LiHe⁴⁺ at a bond length of 1.5: a lower bound from the local energy, built term by term

An electron moves around two fixed nuclei on the z axis: A, of charge 3, at z = −0.75, and B, of charge 2, at z = 0.75. Its distances are a from A and b from B. E is the ground-state energy. In atomic units, without the constant Coulomb energy between A and B,
  H = −∇²/2 + V, with V = −3/a − 2/b.
A large variational calculation gives E ≈ −5.87028 (computed), and the continuum starts at 0. The task is to prove a lower bound without a basis set.

The configurations are |a − b| ≤ 1.5 ≤ a + b. Let c = (a² + b² − 2.25)/(2ab), the cosine of the angle between the directions to A and B. The lowest state is unique and has no nodes, so it is a function of a and b. With Δ = ∇²,
  |∇a|² = 1, |∇b|² = 1, ∇a·∇b = c, Δa = 2/a, Δb = 2/b.

The local energy of φ = exp(−S) is
  W = Hφ/φ = V + ΔS/2 − |∇S|²/2.
For any state ψ of this form, integration by parts gives ⟨ψ|H − W|ψ⟩ = ∫|∇ψ − ψ∇φ/φ|²/2 ≥ 0, so E ≥ inf W (Barta's inequality). Here S must be finite inside the region. It may have cusps, but no kink across a surface, which would add a delta function to W. W is concave in the coefficients of S, so optimizing them is a convex problem with one constraint for each configuration, and only a few constraints are active. Adding a multiple of f to S changes W at the rate Δf/2 − ∇S·∇f. It can raise the best bound by at most its coefficient times the sum of these rates, weighted by the active constraints' Lagrange multipliers. Limits are for ε → 0⁺. Where W diverges, the constraint is that its leading coefficient is not negative, and the rates are those of that coefficient. The rates use the printed coefficients. Multipliers and optimized values are only computed. The multipliers add up to 1, apart from those where W diverges, and negligible ones are left out. “Proved” means that W ≥ the bound, with its denominators cleared, was verified rigorously for all configurations by Bernstein subdivision. Proved bounds are rounded down, and the gaps and their percentages come from the bounds and E as printed.

Start with S = αa + βb, for which
  W = (α − 3)/a + (β − 2)/b − α²/2 − β²/2 − αβc.
With β = 2 and α = 3, E ≥ −12.5 is proved, which leaves a gap of 6.6 to the computed E.
At the optimum, the active constraints are:
  (1) a = 0.5, b = 2 (on the axis, on the side of A): W = −α²/2 − αβ − β²/2 + 2α + β/2 − 7, multiplier 1
  (2) a = 1.5 + ε, b = ε (at B): εW → β − 2, multiplier 4.5
  (3) a = ε, b = 1.5 + ε (at A): εW → α − 3, multiplier 3
Constraint (1) lies on a = b − 1.5, where
  W = (β − 2)/b − (α + β)²/2 + 2(α − 3)/(2b − 3).

Each new term comes from a scan of simple ones, with constants sized from the variational wave function. Every candidate in turn is added, with all the coefficients roughly optimized, and one is picked by how much of the gap it closes, with a penalty for a long Δf. The other candidates shown are sampled afterwards, favouring those that gain, but leaving out any that beat it or nearly tie. Pairs of the candidates shown are tried too, though some may be skipped. A pair is kept only if it looks clearly better than those tried that include the term picked and have no tiny coefficient. The search also tries dropping a term that it added earlier, or changing any constant in it. These tries are reported only when they are adopted.

Round 1. About 55 candidates are tried for a term γf, including these:
  f = (a − b)²/(3 + (a − b)²), Δf = 3(27 − 63a² + 126ab − 63b² + 4a⁴ − 16a³b + 24a²b² − 16ab³ + 4b⁴)/(2ab(3 + a² − 2ab + b²)³).
  f = ln(2.5 − a + b), Δf = −2/(a(2.5 − a + b)) + 2/(b(2.5 − a + b)) + 2(c − 1)/(2.5 − a + b)².
  f = a²/(2 + a), Δf = 6/(2 + a) − 6a/(2 + a)² + 2a²/(2 + a)³.
  f = (a − b)⁵, Δf = 10(a − b)⁴/a − 10(a − b)⁴/b + 40(1 − c)(a − b)³.
One more from the sample is left out, because its weighted sum of rates is unreliable.
With all the coefficients optimized again:
  f | rates at (1), (2), (3) | weighted sum | best γ | bound
  (a − b)²/(3 + (a − b)²) | −0.49, −0.33, −0.33 | −3.0 | −2.5 | −6.7
  ln(2.5 − a + b) | −0.38, 1, −0.25 | 3.4 | 3.8 | −6.0
  a²/(2 + a) | −0.82, 0, 0 | −0.82 | no gain (meaning under about 1% of what is left to gain)
  (a − b)⁵ | 38.0, −25.3, 25.3 | 0.05 | no gain
Keep ln(2.5 − a + b), so that S = αa + βb + γ ln(2.5 − a + b).
With γ = 3.8, β = −0.82 and α = 4, E ≥ −6.04 is proved, which leaves a gap of 0.17.
At the optimum, the active constraints are:
  (1) a = 0.308, b = 1.539 (on the side of A): multiplier 0.77
  (2) a = 1.49, b = 0.363 (on the side of B): multiplier 0.23

Round 2. About 50 candidates are tried for a term δf, including these:
  f = ln(0.5 + a + b), Δf = 2/(a(0.5 + a + b)) + 2/(b(0.5 + a + b)) − 2(1 + c)/(0.5 + a + b)².
  f = a/(a + b), Δf = 2/(a(a + b)) − 2(2 + c)/(a + b)² − 2a/(b(a + b)²) + 4a(1 + c)/(a + b)³.
  f = ln(1 + (a − b)²), Δf = 4(a − b)/(a(1 + (a − b)²)) − 4(a − b)/(b(1 + (a − b)²)) + 4(1 − c)/(1 + (a − b)²) + 8(a − b)²(c − 1)/(1 + (a − b)²)².
  f = ln(a² + b²), Δf = (9 + 4a² + 4b²)/(a² + b²)².
  f = (a − b)²/(3 + (a − b)²).
With all the coefficients optimized again:
  f | rates at (1), (2) | weighted sum | best δ | bound
  ln(0.5 + a + b) | −0.22, −0.22 | −0.22 | −0.23 | −5.992
  a/(a + b) | −0.12, −0.18 | −0.13 | −0.038 | −6.037
  ln(1 + (a − b)²) | −0.56, −1.5 | −0.78 | −0.16 | −5.949
  ln(a² + b²) | −0.29, −0.77 | −0.40 | −0.13 | −5.998
  (a − b)²/(3 + (a − b)²) | −0.24, −0.59 | −0.32 | −0.33 | −5.956
Keep ln(1 + (a − b)²), so that S = αa + βb + γ ln(2.5 − a + b) + δ ln(1 + (a − b)²).
With δ = −0.155, γ = 2.66, β = −0.4 and α = 3.54, E ≥ −5.953 is proved, which leaves a gap of 0.083.
At the optimum, the active constraints are:
  (1) a = 0.266, b = 1.584 (on the side of A): multiplier 0.62
  (2) a = 0.62, b = 1.24 (on the side of A): multiplier 0.35
  (3) a = 1.55, b = 0.31 (on the side of B): multiplier 0.03

Round 3. About 50 candidates are tried for a term ηf, including these:
  f = b²/(5 + b), Δf = 6/(5 + b) − 6b/(5 + b)² + 2b²/(5 + b)³.
  f = ln(5 + b), Δf = 2/(b(5 + b)) − 1/(5 + b)².
  f = ln(0.5 + a + b).
  f = ln(a + b), Δf = 2/(a(a + b)) + 2/(b(a + b)) − 2(1 + c)/(a + b)².
  f = b²/(2 + b), Δf = 6/(2 + b) − 6b/(2 + b)² + 2b²/(2 + b)³.
  f = ab/(a + b), Δf = −(9ab − 4a⁴ − 4a³b − 4ab³ − 4b⁴)/(2ab(a + b)³).
With all the coefficients optimized again:
  f | rates at (1), (2), (3) | weighted sum | best η | bound
  b²/(5 + b) | −0.20, 0.50, 0.28 | 0.059 | 0.31 | −5.941
  ln(5 + b) | −0.116, 0.163, 0.177 | −0.0096 | −1.9 | −5.940
  ln(0.5 + a + b) | −0.24, −0.16, −0.26 | −0.21 | −0.23 | −5.901
  ln(a + b) | −0.39, −0.25, −0.41 | −0.34 | −0.14 | −5.904
  b²/(2 + b) | −0.39, 0.80, 0.58 | 0.056 | 0.19 | −5.944
  ab/(a + b) | 0.15, −0.74, 0.34 | −0.16 | −0.075 | −5.941
Keep ln(0.5 + a + b), so that S = αa + βb + γ ln(2.5 − a + b) + δ ln(1 + (a − b)²) + η ln(0.5 + a + b).
With η = −0.23, δ = −0.153, γ = 2.65, β = −0.29 and α = 3.638, E ≥ −5.902 is proved, which leaves a gap of 0.032.

So far, S = 3.638a − 0.29b + 2.65 ln(2.5 − a + b) − 0.153 ln(1 + (a − b)²) − 0.23 ln(0.5 + a + b)
gives E ≥ −5.902. The gap is 0.48% of the first one, and 0.54% of the binding energy. Optimized, all the terms give −5.901, and leaving out one that was added earlier would give:
  without ln(2.5 − a + b): −6.62
  without ln(1 + (a − b)²): −5.992

The search went further. Those steps are left out, as each gained little or was not proved, but they did lead to a better bound. The best one proved is E ≥ −5.901, which leaves a gap of 0.031, and comes from
  S = 3.657a − 0.264b + 2.64 ln(2.5 − a + b) − 0.153 ln(1 + (a − b)²) − 0.31 ln(0.5 + a + b) − 0.04/(a + b).